Ising model on the spinel cation lattice, with J₁, J₂, Y and h

The infinite spinel cation lattice has sites (1,1,−3), (3,−1,−1) of type A and (0,0,0), (2,2,0), (2,0,2), (0,2,2) of type B, repeated with periods (4,4,0), (4,0,4) and (0,4,4), with metric R² = x² + y² + z². Each site has a spin σ = ±1, and H = Σ J σᵢσⱼ + Σ Y σᵢσⱼσₖσₗ − Σ h σᵢ, counting each pair once, with couplings labelled by symmetry class. Y acts on every image of the regular tetrahedron (0,0,0), (2,2,0), (2,0,2), (0,2,2) (1/3 per site).

class | R² | example | pairs per site
1 | 8 | (0,0,0) to (2,2,0), B–B | 2
2 | 11 | (−3,1,1) to (0,0,0), A–B | 4

Bound the ground-state energy per site, E₀, for (J₁, J₂, Y, h) = (5, 4, 2, 5), (10, 3, 4, 27) and (6, 4, 2, 21).

With spatial averages M = ⟨σ⟩, C = ⟨σᵢσⱼ⟩ and U = ⟨σᵢσⱼσₖσₗ⟩, the energy per site is E = 2J₁C₁ + 4J₂C₂ + (1/3)YU − (1/3)hM_A − (2/3)hM_B. An inequality that holds in every state of a small cluster can be averaged over all the cluster's symmetry images. That makes it a linear constraint on these moments in any configuration, periodic or not. Below, a, b, c, … are the values on a cluster's sites, in order, and brackets give the classes of their pairs. Each step adds a constraint that the last optimum violates, and minimizes E again. The steps were picked from a wider search, with the final certificate known.

For (5, 4, 2, 5), E = −(5/3)M_A − (10/3)M_B + 10C₁ + 16C₂ + (2/3)U. Term by term, E ≥ −95/3 at the moments (M_A, M_B, C₁, C₂, U) = (1, 1, −1, −1, −1).
On the pair a (0,0,0), b (−3,1,1) [types BA; in class 2], L₁ = ⟨(1−a)(1−b)⟩ = 1 − M_A − M_B + C₂ ≥ 0. It was −2 at the last optimum; now linear programming gives E ≥ −85/3 at (−1, 1, −1, −1, −1).
On (0,0,0), (2,2,0) [types BB; in class 1], L₂ = ⟨(1−a)(1−b)⟩ = 1 − 2M_B + C₁ ≥ 0. It was −2; now E ≥ −80/3 at (0, 0, −1, −1, −1).
On the triangle a (0,0,0), b (−3,1,1), c (0,2,2) [types BAB; ac in class 1; ab, bc in 2], ⟨(a+b+c)²⟩ = 3 + 2C₁ + 4C₂ ≥ 1, as the sum is odd, so L₃ = 1 + C₁ + 2C₂ ≥ 0. It was −2; now E ≥ −37/3 at (1, 0, −1, 0, −1).
On (0,0,0), (2,2,0), (2,0,2) [types BBB; all pairs in class 1], (a+b+c)² ≥ 1 gives L₄ = 1 + 3C₁ ≥ 0. It was −2; now E ≥ −11 at (1/3, 1/3, −1/3, −1/3, −1).
On the tetrahedron a (3,−1,−1), b (0,0,0), c (2,2,0), d (2,0,2) [types ABBB; bc, bd, cd in 1; ab, ac, ad in 2], ⟨(a+b+c+d−1)²⟩ = 5 − 2M_A − 6M_B + 6C₁ + 6C₂ ≥ 1, so L₅ = 2 − M_A − 3M_B + 3C₁ + 3C₂ ≥ 0. It was −4/3; now E ≥ −89/9 at (1, −1/3, −1/3, −1/3, −1).
On the regular tetrahedron a (0,0,0), b (2,2,0), c (2,0,2), d (0,2,2) [types BBBB; all pairs in class 1], ⟨(a+b+c+d+1)²⟩ = 5 + 8M_B + 12C₁ ≥ 1, so L₆ = 1 + 2M_B + 3C₁ ≥ 0. It was −2/3; now E ≥ −146/15 at (4/5, −1/5, −1/5, −2/5, −1).
On the regular tetrahedron a (0,0,0), b (2,2,0), c (2,0,2), d (0,2,2) [types BBBB; all pairs in class 1; abcd in U], ⟨(1−a)(1−b)(1−c)(1−d) + (1+a)(1+b)(1+c)(1+d)⟩ = 2 + 12C₁ + 2U, so L₇ = 1 + 6C₁ + U ≥ 0. It was −6/5; now E ≥ −19/2 at (1/2, 0, 0, −1/2, −1).
On a (3,−1,−1), b (−1,3,−1), c (0,0,0), d (2,2,0), e (2,0,2), f (0,2,2) [types AABBBB], add these lines, whose means follow the arrows:
  −2(a + b) → −4M_A
  −2(c + d + e + f) → −8M_B
  3cd + ce + cf + de + df + ef → 8C₁
  2(ac + ad + ae + bc + bd + bf) → 12C₂
  cdef → U
Over 2⁶ states the least sum is −7, so L₈ = 7 − 4M_A − 8M_B + 8C₁ + 12C₂ + U ≥ 0. It was −2; now E ≥ −26/3 at (1, −1/2, 0, −1/2, −1).
The certificate is E + 26/3 = (11/2)L₃ + (7/36)L₇ + (5/12)L₈ + (1/18)(1 + U), in which no term is negative. From above, a search of periodic cells suggests σ = −1 only where x − y − z ≡ 3, 4, 5 mod 8 (6-site cell). Per cell 6 of 12 and 18 of 24 pairs are antiparallel, and the moments are (−1, 1/2, 0, −1/2, −1), so E₀ = −26/3.
Relative to the ordering energy (a uniformly random configuration’s energy minus this one’s), 26/3, the gap went 265%, 227%, 208%, 42%, 27%, 14%, 12%, 9.6%, 0, and dropping one constraint reopens it to 73% (L₃), 4.5% (L₇) or 9.6% (L₈).

For (10, 3, 4, 27), E = −9M_A − 18M_B + 20C₁ + 12C₂ + (4/3)U. With L₁ to L₈, E ≥ −49/3 at (1, 1/3, −1/3, 1/3, 1).
On the sites of L₆, ⟨(a+b+c+d−1)²⟩ = 5 − 8M_B + 12C₁ ≥ 1, so L₉ = 1 − 2M_B + 3C₁ ≥ 0. It was −2/3; now E ≥ −89/6 at (1/2, 1/2, 0, 0, −1).
On (3,−1,−1), (0,0,0), (3,3,3) [types ABA; ab in 2; bc in a further class 5′, with R² = 27; ac in a further class 6, with R² = 32], (a+b−c)² ≥ 1 gives 1 + C₂ − C₅′ − C₆ ≥ 0. On a (3,−1,−1), b (0,0,0), c (2,2,0), d (2,0,2), e (0,2,2) [types ABBBB; bc, bd, be, cd, ce, de in 1; ab, ac, ad in 2; ae in 5′], ⟨(a+b+c+d+e−2)²⟩ = 9 − 4M_A − 16M_B + 12C₁ + 6C₂ + 2C₅′ ≥ 1, so 4 − 2M_A − 8M_B + 6C₁ + 3C₂ + C₅′ ≥ 0. On a (1,1,−3), b (3,−1,−1), c (−1,3,−1), d (0,0,0), e (2,2,0) [types AAABB; de in 1; ad, ae, bd, be, cd, ce in 2; ab, ac in a further class 3, with R² = 12; bc in 6], ⟨(a+b+c+d+e−2)²⟩ = 9 − 12M_A − 8M_B + 2C₁ + 12C₂ + 4C₃ + 2C₆ ≥ 1, so 4 − 6M_A − 4M_B + C₁ + 6C₂ + 2C₃ + C₆ ≥ 0. On the centred tetrahedron a (5,−3,−3), b (1,1,−3), c (3,−1,−1), d (1,−3,1), e (5,1,1) [types AAAAA; ac, bc, cd, ce in 3; ab, ad, ae, bd, be, de in 6], ⟨(a+b−c+d+e−2)²⟩ = 9 − 12M_A − 8C₃ + 12C₆ ≥ 1, so 2 − 3M_A − 2C₃ + 3C₆ ≥ 0. Adding these four with weights 4, 4, 1 and 1 cancels C₃, C₅′ and C₆ and leaves L₁₀ = 26 − 17M_A − 36M_B + 25C₁ + 22C₂ ≥ 0. It was −1/2; now E ≥ −307/21 at (5/7, 2/7, −1/7, 0, −1/7).
The certificate is E + 307/21 = (9/7)L₁ + (3/7)L₅ + (4/3)L₇ + (3/7)L₁₀. Take σ = −1 only at (1,1,−3), (6,0,−2), (0,6,−2), (2,−6,0), (−2,−2,0), (4,4,0), (−2,6,0), (4,−2,2), (2,0,2), (0,2,2), (−5,3,3), (−2,0,6), with periods (8,−4,4), (4,8,−4), (−4,4,8) (42-site cell). Per cell 48 of 84 and 84 of 168 pairs are antiparallel, which matches the optimum, so E₀ = −307/21.
Relative to the ordering energy, 307/21, the gap went 12%, 1.5%, 0, and dropping one constraint reopens it to 1.5% (L₁), 0.94% (L₅), 13% (L₇) or 1.5% (L₁₀). The simpler choice of σ = −1 only where x ≡ 0 mod 4 (6-site cell) has moments (1, 0, −1/3, 0, 1), so the certificate's nonzero term is L₁₀ = 2/3, and it lies (3/7)·(2/3) = 2/7 above the lower bound.

For (6, 4, 2, 21), E = −7M_A − 14M_B + 12C₁ + 16C₂ + (2/3)U. With L₁ to L₁₀, E ≥ −1171/105 at (19/35, 3/7, −1/35, −1/35, −29/35).
On a (3,−1,−1), b (−1,3,−1), c (0,0,0), d (2,2,0), e (2,0,2), f (0,2,2), g (−1,−1,3), k (3,3,3) [types AABBBBAA], add:
  −2(a + b + g + k) → −8M_A
  −4(c + d + e + f) → −16M_B
  3(cd + ce + cf + de + df + ef) → 18C₁
  2(ac + ad + ae + bc + bd + bf + cg + dk + eg + ek + fg + fk) → 24C₂
  cdef → U
Over 2⁸ states the least sum is −13, so L₁₁ = 13 − 8M_A − 16M_B + 18C₁ + 24C₂ + U ≥ 0. It was −8/35; now E ≥ −701/63 at (3/7, 11/21, 1/21, −1/21, −19/21).
On a cluster of 18 sites, optimized weights (not listed), checked on all 2¹⁸ states, give L₁₂ = 35 − 24M_A − 48M_B + 24C₁ + 36C₂ + U ≥ 0. It was −40/21; now E ≥ −98/9 at (77/117, 79/234, −4/39, −1/234, −5/13).
The certificate is E + 98/9 = (5/72)L₇ + (11/24)L₁₁ + (5/36)L₁₂. Take σ = −1 only where 5x + 3y + z ≡ 0, 3, 21 mod 24 (18-site cell). Per cell 18 of 36 and 38 of 72 pairs are antiparallel, and the moments are (1/3, 1/2, 0, −1/18, −1), so E₀ = −98/9.
Relative to the ordering energy, 98/9, the gap went 2.4%, 2.2%, 0, and dropping one constraint reopens it to 0.46% (L₇), 2.2% (L₁₁) or 2.2% (L₁₂). The simpler choice of σ = −1 on type A and σ = +1 on type B has moments (−1, 1, 1, −1, 1), so the certificate's nonzero term is L₇ = 8, and it lies (5/72)·8 = 5/9 above the lower bound.

The searches whose results were kept took 3 s.